A sum of squares for a Heisenberg magnet on a tree of six sites

Site i has spin sᵢ and spin vector Sᵢ (ħ = 1). Enclose the lowest eigenvalue E₀ of
  (a) H = 3S₁·S₂ + 3S₂·S₃ + 2S₃·S₄ + 3S₃·S₅ + 3S₅·S₆, with all spins 1/2
  (b) H = 2S₁·S₂ + 2S₂·S₃ + S₃·S₄ + 2S₃·S₅ + 2S₅·S₆, with all spins 1/2

Bounds are rounded outwards (lower ones down, upper ones up). Percentages come from the rounded numbers as printed.

(a) The aim is to write the energy as a constant plus squares A†A, whose means cannot be negative. Write [i j] for 4Sᵢ·Sⱼ. For spins ½, [i j]² = 3 − 2[i j] and [i j][j k] + [j k][i j] = 2[i k]. H is unchanged by the site permutation (1 6)(2 5). Average the ground state over the group that this generates, and write ≃ between operators that then have equal means. Let K = 4H ≃ 6[1 2] + 6[2 3] + 2[3 4], and take
  A₁ = 7 + [2 3] + 2[3 4] + [3 5]
    A₁² = 67 + 12[2 3] + 20[3 4] + 12[3 5] + 4[2 4] + 2[2 5] + 4[4 5] ≃ 67 + 24[2 3] + 20[3 4] + 8[2 4] + 2[2 5]
  A₂ = 10 + 3[1 2] + 2[2 3]
    A₂² = 139 + 42[1 2] + 32[2 3] + 12[1 3]
  A₃ = 2[1 3] + [2 3]
    A₃² = 15 − 8[1 3] + 4[1 2] − 2[2 3]
Let W = 8A₁² + 10A₂² + 15A₃², and compare it with the energy term by term:
operator | coefficient in W | in 80K
[1 2] | 10·42 + 15·4 = 480 | 480
[2 3] | 8·24 + 10·32 + 15·(−2) = 482 | 480
[3 4] | 8·20 = 160 | 160
[2 4] | 8·8 = 64 | 0
[2 5] | 8·2 = 16 | 0
[1 3] | 10·12 + 15·(−8) = 0 | 0
1 | 8·67 + 10·139 + 15·15 = 2151 | 0
So 80K ≃ W − 2151 − 2[2 3] − 64[2 4] − 16[2 5]. As ⟨W⟩ ≥ 0 and each bracket is −3 or 1, 4E₀ ≥ (−2151 − 2 − 64 − 16)/80 = −27.9125.

For an upper bound, take 2a + b − c, where a = (1,2)(3,4)(5,6), b = (1,2)(3,5)(4,6), c = (1,4)(2,3)(5,6) are products of singlets (↑↓ − ↓↑)/√2. Between two of them, Sᵢ·Sⱼ is −3/4 or 3/4 times the overlap if their bonds link i to j in an odd or even number of steps, and otherwise 0. So
  ⟨a|H|a⟩ = (3/4)(−3 − 2 − 3) = −6
  ⟨a|b⟩ = 1/2, ⟨a|H|b⟩ = (3/8)(−3 − 2 − 3 − 3) = −33/8
  ⟨a|c⟩ = −1/2, ⟨a|H|c⟩ = (−3/8)(−3 − 3 − 2 − 3) = 33/8
  ⟨b|H|b⟩ = (3/4)(−3 − 3) = −9/2
  ⟨b|c⟩ = −1/4, ⟨b|H|c⟩ = (−3/16)(−3 − 3 − 2 − 3 − 3) = 21/8
  ⟨c|H|c⟩ = (3/4)(−3 − 3) = −9/2
and ⟨H⟩ = [4·(−6) + 4·(−33/8) − 4·(33/8) − 9/2 − 2·(21/8) − 9/2]/[4 + 4·(1/2) − 4·(−1/2) + 1 − 2·(−1/4) + 1] = −95/14 ≤ −6.7857.

Hence −6.9782 ≤ E₀ ≤ −6.7857, a gap of 2.8% of the trial energy's depth below the spectrum's mean (at 0). Numerically (uncertified) E₀ ≈ −6.8136, so the lower bound has 86% of the slack.

(b) Average as before. Let K = 4H ≃ 4[1 2] + 4[2 3] + [3 4], and take
  A₁ = 11 + [2 3] + [3 4] + 2[3 5] + 2[5 6]
    A₁² = 151 + 20[2 3] + 20[3 4] + 36[3 5] + 36[5 6] + 2[2 4] + 4[2 5] + 4[2 3][5 6] + 4[4 5] + 4[3 4][5 6] + 8[3 6] ≃ 151 + 56[2 3] + 20[3 4] + 36[1 2] + 6[2 4] + 4[2 5] + 4[1 2][3 5] + 4[1 2][3 4] + 8[1 3]
  A₂ = 2 + [1 2] + 3[1 3] + 2[2 3]
    A₂² = 46 + 14[1 2] − 2[1 3] + 6[2 3]
  A₃ = [2 3] + [3 4] − 2[5 6]
    A₃² = 18 − 2[2 3] + 2[2 4] − 4[2 3][5 6] − 2[3 4] − 4[3 4][5 6] − 8[5 6] ≃ 18 − 2[2 3] + 2[2 4] − 4[1 2][3 5] − 2[3 4] − 4[1 2][3 4] − 8[1 2]
Let W = A₁² + 3A₂² + A₃²:
operator | in W | in 18K
[1 2] | 36 + 3·14 − 8 = 70 | 72
[2 3] | 56 + 3·6 − 2 = 72 | 72
[3 4] | 20 − 2 = 18 | 18
[2 4] | 6 + 2 = 8 | 0
[2 5] | 4 | 0
[1 2][3 5] | 4 − 4 = 0 | 0
[1 2][3 4] | 4 − 4 = 0 | 0
[1 3] | 8 + 3·(−2) = 2 | 0
1 | 151 + 3·46 + 18 = 307 | 0
So 18K ≃ W − 307 + 2[1 2] − 8[2 4] − 4[2 5] − 2[1 3]. Thus 4E₀ ≥ (−307 − 6 − 8 − 4 − 2)/18 = −109/6 ≥ −18.1667.

For an upper bound, take 3a + 2b − 2c, where a = (1,2)(3,4)(5,6), b = (1,2)(3,5)(4,6), c = (1,4)(2,3)(5,6). So
  ⟨a|H|a⟩ = (3/4)(−2 − 1 − 2) = −15/4
  ⟨a|b⟩ = 1/2, ⟨a|H|b⟩ = (3/8)(−2 − 1 − 2 − 2) = −21/8
  ⟨a|c⟩ = −1/2, ⟨a|H|c⟩ = (−3/8)(−2 − 2 − 1 − 2) = 21/8
  ⟨b|H|b⟩ = (3/4)(−2 − 2) = −3
  ⟨b|c⟩ = −1/4, ⟨b|H|c⟩ = (−3/16)(−2 − 2 − 1 − 2 − 2) = 27/16
  ⟨c|H|c⟩ = (3/4)(−2 − 2) = −3
and ⟨H⟩ = [9·(−15/4) + 12·(−21/8) − 12·(21/8) + 4·(−3) − 8·(27/16) + 4·(−3)]/[9 + 12·(1/2) − 12·(−1/2) + 4 − 8·(−1/4) + 4] = −537/124 ≤ −4.3306.

Hence −4.5417 ≤ E₀ ≤ −4.3306, a gap of 4.9% of the trial energy's depth below the spectrum's mean (at 0). Numerically E₀ ≈ −4.3517, so the lower bound has 90% of the slack.